Barta bounds for the 3dπ level of FHe¹⁰⁺ at R = 0.8

An electron in ℝ³ has H = −½Δ − 9/r_A − 2/r_B in atomic units, with A and B fixed 0.8 apart. With ξ = (r_A+r_B)/0.8 and η = (r_B−r_A)/0.8, 3dπ is ρe^(iφ)f(ξ)g(η), in cylindrical ρ and φ, where f has no node and g has one node. We enclose its energy E without any integral.

Bounds are rounded outwards (lower ones down, upper ones up). Gaps come from the printed bounds.

For E = −(25/8)p², 2r_Ar_B(H−E) acts on fg as the sum of
X = −(ξ²−1)∂² − 4ξ∂ + p²(ξ²−1) − 8.8ξ and Y = −(1−η²)∂² + 4η∂ + p²(1−η²) − 5.6η.
X's lowest eigenvalue α and Y's second β grow with p and cancel at 3dπ, so α + β ≥ 0 at some p proves E ≥ −(25/8)p². Barta's inequality, applied between the nodes, keeps them within the ranges of Xf/f and Yg/g for trial functions with the right numbers of nodes. These ratios have poles unless Xf and Yg vanish at the nodes.

From below, take p = 1.47, t = (ξ−1)/(ξ+1) in [0,1), and f = (ξ+1)^(1) e^(−1.47ξ)h(t). Then Xf/f has the term (2.94×3 − 8.8)ξ ≥ 0.02, and the rest is −4.94 − 2t − [t(1−t)²h″ + (2 − 5.88t − 2t²)h′]/h. Put h = exp(∫v dt) with v = 0.28. That makes the rest
−5.5 − 0.432t + 0.7168t² − 0.0784t³,
whose turning and end values are −5.5000 at t = 0, −5.5674 at 0.32 and −5.2936 at 1. Adding the ξ term's 0.02, α ≥ −5.548.
Put g = (η−0.42)exp(∫v dη) with v = ℓ + (η−0.42)(0.17 − 0.05η), where ℓ ≈ 1.0199 has the least degree that makes Yg vanish at 0.42. Then Yg/g = 2.1609 − 5.6η − 2.1609η² − (1−η²)(1.0907 + 0.2623η − 0.0584η² − 0.0191η³ + 0.0025η⁴) + 4η(0.9485 + 0.191η − 0.05η²) − (−4.5167 − 2.1398η − 0.34η² + 0.1η³), the last bracket coming from differentiating the factor (η−0.42). That is
5.5870 + 0.0715η + 0.0921η² − 0.0186η³ − 0.0609η⁴ − 0.0191η⁵ + 0.0025η⁶,
whose turning and end values are 5.5869 at η = −1, 5.5729 at −0.41, 5.6636 at 0.84 and 5.6546 at 1. So β ≥ 5.572, α + β ≥ 0.024, and E ≥ −(25/8)(1.47)² ≥ −6.753. Here and below, coefficients are shown rounded, but each step and value uses the exact ones.

From above, take p = 1.44, and f = (ξ+1)^(1.05) e^(−1.44ξ)h(t). Then Xf/f has the term (2.88×3.05 − 8.8)ξ ≤ −0.016, and the rest is −5.124 − 2.153t − [t(1−t)²h″ + (2 − 5.66t − 2.1t²)h′]/h. Put h = exp(∫v dt) with v = 0.28. That makes the rest
−5.684 − 0.646t + 0.745t² − 0.078t³,
whose turning and end values are −5.684 at t = 0, −5.831 at 0.47 and −5.664 at 1. Adding the ξ term's −0.016, α ≤ −5.67.
Put g = (η−0.42)exp(∫v dη) with v = ℓ + (η−0.42)(0.16 − 0.04η), where ℓ ≈ 1.020 has the least degree that makes Yg vanish at 0.42. Then Yg/g = 2.074 − 5.6η − 2.074η² − (1−η²)(1.084 + 0.257η − 0.045η² − 0.014η³ + 0.002η⁴) + 4η(0.953 + 0.177η − 0.04η²) − (−4.537 − 2.120η − 0.32η² + 0.08η³)
= 5.526 + 0.074η + 0.083η² + 0.031η³ − 0.047η⁴ − 0.014η⁵ + 0.002η⁶,
which runs from 5.473 at η = −1 to 5.655 at 1. So β ≤ 5.66, α + β ≤ −0.01, and E ≤ −(25/8)(1.44)² ≤ −6.48.

At p = 1.47, α's floor −5.548 becomes −6.92 without the coefficient 0.28. At p = 1.47, β's floor 5.572 becomes 4.48 with the node 0.42 at 0.37, 4.78 with the node 0.42 at 0.47, 4.62 without the coefficient 0.17 and 5.30 without the coefficient −0.05. Without (ξ+1)^(1), Xf/f would fall like −2.92ξ and give no bound.

Tuning p, the nodes and the polynomials in the two exponents, of the listed degrees in t and η, gives these bounds on E. It starts from a fit to the finite-difference results below. The slack is how far the floors lie under α and β at the true p.
degrees | lower | upper | gap/(−E) | slack under α, β | time
0, 1 | −8.43 | −5.86 | 38% | 1, 0.9 | 20 ms
0, 2 | −7.64 | −6.10 | 23% | 1, 0.1 | 40 ms
1, 3 | −6.71 | −6.60 | 1.6% | 0.01, 0.006 | 60 ms
1, 4 | −6.700 | −6.605 | 1.4% | 0.01, 0.0002 | 60 ms
2, 5 | −6.6919 | −6.6894 | 0.037% | 0.002, 6×10⁻⁵ | 60 ms
3, 7 | −6.69042 | −6.69027 | 0.0022% | 3×10⁻⁵, <10⁻⁶ | 80 ms
4, 9 | −6.6904008 | −6.6903954 | 8.1×10⁻⁵% | 5×10⁻⁶, <10⁻⁶ | 0.1 s

Finite differences, uncertified, give E ≈ −6.69040 and α = −β ≈ −5.587, with g vanishing at η ≈ 0.416.